Rabi model with a Kerr term: lowest level of a sector

A doublet (σz = ±1, σ₊ = σ₋† = |↑⟩⟨↓|) couples to an untruncated oscillator a. In units of a's quantum,
H = a†a + 0.1σz + 0.05a†²a² + (a + a†)(σ₊ + σ₋).
Enclose the lowest energy E among the states that H connects to |0,↓⟩ (no quanta).

Bounds are rounded outwards (lower ones down, upper ones up). Gaps, misses and percentage errors come from the printed numbers.

aσ₊ annihilates |0,↓⟩, and a†σ₊ and a†σ₋ alternately generate |0,↓⟩, |1,↑⟩, |2,↓⟩, |3,↑⟩, |4,↓⟩, …. In this chain d(n) = ⟨n|H|n⟩ and β(n) = ⟨n−1|H|n⟩², counting sites from 0.
|2j,↓⟩: d(2j) = 2j − 0.1 + 0.05(2j)(2j−1) = 0.2j² + 1.9j − 0.1, β(2j) = 2j.
|2j+1,↑⟩: d(2j+1) = (2j+1) + 0.1 + 0.05(2j+1)(2j) = 0.2j² + 2.1j + 1.1, β(2j+1) = 2j+1.
Thus d = −0.1, 1.1, 2, 3.4, 4.5, 6.1, 7.4, 9.2, … and β = 0, 1, 2, 3, 4, 5, 6, 7, ….

For any weight q > 0, a link can lower the energy by at most qψ(n)² + (β/q)ψ(n−1)², by a completed square. So H ≥ diag R, with R(n) = d(n) − q(n) − β(n+1)/q(n+1) and q(0) = 0. The weights q(2j) = 2j and q(2j+1) = 2j+1 give
R(2j) = 0.2j² + 1.9j − 0.1 − 2j − 1 = 0.2j² − 0.1j − 1.1,
R(2j+1) = 0.2j² + 2.1j + 1.1 − (2j+1) − 1 = 0.2j² + 0.1j − 0.9.
So R = −1.1, −0.9, −1, −0.6, −0.5, … and E ≥ R(0) = −1.1.

Now keep sites 0 to 6 exact. Beyond site 6, R(n) ≥ R(7) = 1.2 ≥ x = −0.98, so there the pivots of H − x, eliminated inwards by p(n) = d(n) − x − β(n+1)/p(n+1), are at least q(n). From q(7) = 7, rounding down:
p(6): 8.38 − 7/7 → 7.38
p(5): 7.08 − 6/7.38 → 6.266
p(4): 5.48 − 5/6.266 → 4.682
p(3): 4.38 − 4/4.682 → 3.525
p(2): 2.98 − 3/3.525 → 2.128
p(1): 2.08 − 2/2.128 → 1.14
p(0): 0.88 − 1/1.14 → 0.002
All are positive, so E ≥ −0.98. The state ψ = (50, −44, 29, −14, 6, −2, 1) has Σψ² = 5514 and Σdψ² = −250 + 2129.6 + 1682 + 666.4 + 162 + 24.4 + 7.4 = 4421.8, and the links subtract 2(2200√1 + 1276√2 + 406√3 + 84√4 + 12√5 + 2√6) ≥ 9814.9, so ⟨H⟩ ≤ (4421.8 − 9814.9)/5514 ≤ −0.978.

The coupling lowers the level by S = d(0) − E ≈ 0.878. Each row is a separate certificate, whose pivots keep more digits than the worked ones.
last site kept | lower (pivots) | upper (chain cut there) | gap/S | time
1 | −1.01 | −0.66 | 0.40 | 4 ms
2 | −1.01 | −0.87 | 0.16 | 4 ms
4 | −0.9800 | −0.9740 | 0.0068 | 3 ms
5 | −0.97868 | −0.97789 | 9.0e-4 | 4 ms
7 | −0.9784858 | −0.9784792 | 7.5e-6 | 3 ms
9 | −0.978483862 | −0.978483838 | 2.7e-8 | 4 ms

The bound −1.1 misses by 14% of S, of which 90% is ⟨R⟩ − R(0) and 10% the dropped squares. Uncertified, ⟨a†a⟩ ≈ 0.801 and ⟨σz⟩ ≈ −0.226.

Second-order perturbation theory about site 0 gives −0.1 − 1/1.2 ≈ −0.9333, which is too high by 5.1% of S. Fourth order adds (1/1.2²)(1/1.2 − 2/2.1) ≈ −0.0827, and the sum, −1.0160, is too low by 4.3% of S. Without the odd links (rotating-wave approximation) the lowest level is the unpaired |0,↓⟩, at −0.1, which is too high by 100% of S.

With the couplings scaled by λ, new round weights, and the miss and S taken from each row's upper bound:
λ | bound from the least R | E | its miss/S
0.25 | −0.1625 | [−0.1524, −0.1523] | 20%
0.5 | −0.3500 | [−0.3129, −0.3128] | 17%
1.5 | −2.225 | [−2.077, −2.076] | 7.5%
2 | −3.700 | [−3.525, −3.524] | 5.1%
3 | −7.600 | [−7.245, −7.244] | 5.0%